A waveguide of width 3 with two bulges

x | 0 | 2 | 8 | 12 | 15 | 18 | 21 | 22 | 24
ceiling | 3 | 1 | 3 | 5 | 3 | 2 | 4 | 6 | 3
floor | 0 | 0 | 0 | 0 | 0 | 0 | 0 | 0 | 0

Two hard walls run straight between these heights, and level beyond them. Bound the eigenvalues λₙ of −∇² below the continuum.

Bounds are rounded outwards (lower ones down, upper ones up), and all levels with the potential V are rounded down. Gaps and percentages come from the printed numbers.

The continuum's edge is π²/9 = 1.096623. A cross-section of width w costs at least V = π²/w², so the lowest level of −f″ + Vf is a lower bound. Trial states f(x) times the local transverse ground state instead see W = V + (π²(a² + ab + b²)/3 + (a − b)²/4)/w², where a and b are the floor's and ceiling's slopes. So every level of −f″ + Wf is an upper bound (Born–Huang).

x | w | a, b | Ww²
0 to 2 | 3 to 1 | 0, −1 | 4π²/3 + 1/4 = 13.41
2 to 8 | 1 to 3 | 0, 1/3 | 28π²/27 + 1/36 = 10.26
8 to 12 | 3 to 5 | 0, 1/2 | 13π²/12 + 1/16 = 10.75
12 to 15 | 5 to 3 | 0, −2/3 | 31π²/27 + 1/9 = 11.44
15 to 18 | 3 to 2 | 0, −1/3 | 28π²/27 + 1/36 = 10.26
18 to 21 | 2 to 4 | 0, 2/3 | 31π²/27 + 1/9 = 11.44
21 to 22 | 4 to 6 | 0, 2 | 7π²/3 + 1 = 24.03
22 to 24 | 6 to 3 | 0, −3/2 | 7π²/4 + 9/16 = 17.83

At the energy edge − κ², the solution that decays on the left starts with f′/f = κ. By Sturm, a level lies lower exactly if f has a node or ends with f′/f < −κ. In unit steps, integrate with each step's least V at κ = 0.71, and with its largest W at κ = 0.51. The integration carries unrounded values.

to x | w there | least V | f′/f | largest W | f′/f
1 | 2 | 1.097 | 0.710 | 3.352 | 1.519
2 | 1 | 2.467 | 1.314 | 13.409 | 3.543
3 | 4/3 | 5.552 | 2.214 | 10.263 | 3.071
4 | 5/3 | 3.553 | 1.734 | 5.773 | 2.230
5 | 2 | 2.467 | 1.390 | 3.695 | 1.706
6 | 7/3 | 1.813 | 1.133 | 2.566 | 1.340
7 | 8/3 | 1.388 | 0.928 | 1.885 | 1.060
8 | 3 | 1.097 | 0.757 | 1.443 | 0.831
9 | 7/2 | 0.806 | 0.560 | 1.195 | 0.660
10 | 4 | 0.617 | 0.376 | 0.878 | 0.425
11 | 9/2 | 0.487 | 0.192 | 0.672 | 0.173
12 | 5 | 0.395 | −0.017 | 0.531 | −0.141
13 | 13/3 | 0.395 | −0.233 | 0.609 | −0.456
14 | 11/3 | 0.526 | −0.395 | 0.851 | −0.810
15 | 3 | 0.734 | −0.417 | 1.271 | −1.477
16 | 8/3 | 1.097 | 0.025 | 1.443 | node
17 | 7/3 | 1.388 | 0.647 | 1.885 | –
18 | 2 | 1.813 | 1.043 | 2.566 | –
19 | 8/3 | 1.388 | 0.916 | 2.861 | –
20 | 10/3 | 0.888 | 0.646 | 1.609 | –
21 | 4 | 0.617 | 0.408 | 1.030 | –
22 | 6 | 0.274 | 0.035 | 1.502 | –
23 | 9/2 | 0.274 | −0.310 | 0.881 | –
24 | 3 | 0.487 | −0.617 | 1.982 | –

The first ends above −0.71 with no node, so no level is below 0.5925. The second has a node, so λ₁ ≤ 0.8366. These and finer steps give these levels, where with V only the first is a bound:

step | levels with V | with W
1 | 0.6012, 0.6047, 1.0177 | 0.8309
1/4 | 0.6503, 0.6821, 1.095675 | 0.7532
1/32 | 0.6659, 0.7126 | 0.7343, 1.0659

Cutting off a lead 1.5 widths down with a Robin wall of coefficient κ leaves a tail that costs at least its threshold minus κ². So λₙ is at least the smaller of that and the cut region's n-th level, which finite elements bound by Lehmann–Goerisch. The same functions, with tails that decay at the rate κ, give upper bounds. Binding is the edge minus the upper bound.

n | κ | lower | upper | binding/edge | gap/binding
1 | 0.6207 | 0.711157 | 0.711158 | 35.2% | 0.00026%
2 | 0.4918 | 0.854652 | 0.854657 | 22.1% | 0.0021%

Neumann cuts at x = 0 and 24 leave level 3 at or above 1.183, so exactly two levels lie below the edge. Of the binding energies of the first two, in steps of 1/32, V gives 112% and 159%, and W gives 94% and 13%.